Casimir bounds for spins 2 on a butterfly with four outer sites

All 8 sites have spin s = 2. H = Σ J Sᵢ·Sⱼ over 13 bonds:
J = 2 on 1–2
J = 1 on 1–5, 1–6, 2–7, 2–8, 3–5, 3–7, 4–6, 4–8
J = −1 on 1–3, 1–4, 2–3, 2–4
Bound E₀, the lowest of its 390,625 energies, by splitting H into solvable pieces.

Bounds are rounded outwards (lower ones down, upper ones up). Gaps, the slack and its shares come from the printed numbers.

If H is a sum of pieces, E₀ is at least the sum of their lowest eigenvalues. S(A) sums the spins on the sites A, so S(A)² = Σ s(s+1) + 2Σ Sᵢ·Sⱼ. Two such spins of sizes a and b, coupled to c (written a ⊗ b → c), have S(A)·S(B) = [c(c+1) − a(a+1) − b(b+1)]/2. Images are under the 4 symmetries generated by (3 4)(5 6)(7 8) and (1 2)(5 7)(6 8).

Minimizing each bond, E₀ ≥ −2×2×(2 + 1) − 4×2×2 − 8×2×(2 + 1) = −76. That would need S₁·S(2,5,6) = −3×6 = −18, below its minimum −14.

A star is a site with some of its neighbours. A linear program shares the couplings among stars:
  S₁·S(2,5,6) ≥ −2×(6 + 1) = −14; likewise S₂·S(1,7,8)
  S₃·S(5,7) ≥ −2×(4 + 1) = −10; likewise S₄·S(6,8)
  −S₁·S₃ ≥ −2×2 = −4; likewise S₁·S₄, S₂·S₃ and S₂·S₄
Pairs in several pieces get their full J: 2×1 = 2 on 1–2 (and pairs equivalent by symmetry). So E₀ ≥ −2×14 − 2×10 − 4×4 = −64. Triangles such as S(1,2,3)² gain nothing. Bicliques such as S(1,2)·S(3,4) gain nothing.

S(A)², S(B)² and S(A)·S(B) commute, so mixed pieces are solvable too, bonded or not:
  −1.5 S(1,2)·S(3,4) + S(1,2)² is least at 3 ⊗ 4 → 7: −1.5×12 + 12 = −6
  S₅·S(1,3) + 0.25 S(1,3)² is least at 2 ⊗ 4 → 2: (−10) + 0.25×20 = −5 [4 images]
Pairs in several pieces get their full J: 0.5 − 1.5 = −1 on 1–3 (and pairs equivalent by symmetry). Subtract the squares' s(s+1) terms, 4×6 = 24. So E₀ ≥ −6 − 4×5 − 24 = −50.

Any state's mean energy bounds E₀ from above. A collinear state with 5, 6, 7, 8 down frustrates 1–2 and gives −12×4 + 8 = −40. In a coupled state Sᵢ acts as gᵢS(A) (projection theorem), with g = 1 at first. Joining A to B adds the energy K times the product S(A)·S(B), where K = Σ J gᵢgⱼ over the bonds between them:
  Align S(3,4) to 4: g = 1/2.
  Align S(5,6) to 4: g = 1/2.
  Align S(7,8) to 4: g = 1/2.
  S₂ with S(7,8), 2 ⊗ 4 → 2: product (6 − 6 − 20)/2 = −10, K = 2×1×(1/2) = 1, energy −10; g scales by (6 − 10)/6 = −2/3 and 5/3.
  S(2,7,8) with S(3,4), 2 ⊗ 4 → 2: product (6 − 6 − 20)/2 = −10, K = −2×1×(−2/3)×(1/2) + 2×1×(1/2)×(5/6) = 1.5, energy −15; g scales by (6 − 10)/6 = −2/3 and 5/3.
  S₁ with S(2,3,4,7,8), 2 ⊗ 2 → 4: product (20 − 6 − 6)/2 = 4, K = 2×(4/9) − 2×1×(5/6) = −7/9, energy −28/9; g scales by 1/2 and 1/2.
  S(1,2,3,4,7,8) with S(5,6), 4 ⊗ 4 → 0: product (0 − 20 − 20)/2 = −20, K = 2×1×(1/2)×(1/2) + 2×1×(5/12)×(1/2) = 11/12, energy −55/3.
So E₀ ≤ −10 − 15 − 28/9 − 55/3 = −418/9, with S = 0.

method | certified E₀ | relative gap to −47.599
13 bonds | ≥ −76.000 | 60%
+ 78 stars | ≥ −64.000 | 34%
+ 6 triangles | ≥ −64.000 | 34%
+ 5 bicliques | ≥ −64.000 | 34%
5 pieces as above | ≥ −50.000 | 5.0%
SDP, ⟨O†O⟩ ≥ 0 for O linear in the spins (10 moments, <0.1 s) | ≥ −61.407 | 29%
SDP, O quadratic (128 moments, 0.1 s) | ≥ −48.236 | 1.3%
collinear | ≤ −40.000 | 16%
coupled | ≤ −46.444 | 2.4%
matrix-product state (80 multiplets kept, S = 0, 0.7 s) | ≤ −47.599 | 0

Uncertified ⟨Sᵢ·Sⱼ⟩, averaged over images, in the matrix-product state (coupled state in brackets): 0.98 (1.78) on 1–2, 3.10 (3.33) on 1–3, −4.90 (−5.00) on 1–5, −4.39 (−4.17) on 3–5. The last split's slack, −47.599 + 50 = 2.401, divides among its pieces by how far their means in that state (from unrounded correlations) exceed their minima:
piece | mean | minimum | share with images
−1.5 S(1,2)·S(3,4) + S(1,2)² | −4.64 | −6 | 57%
S₅·S(1,3) + 0.25 S(1,3)² | −4.74 | −5 | 43%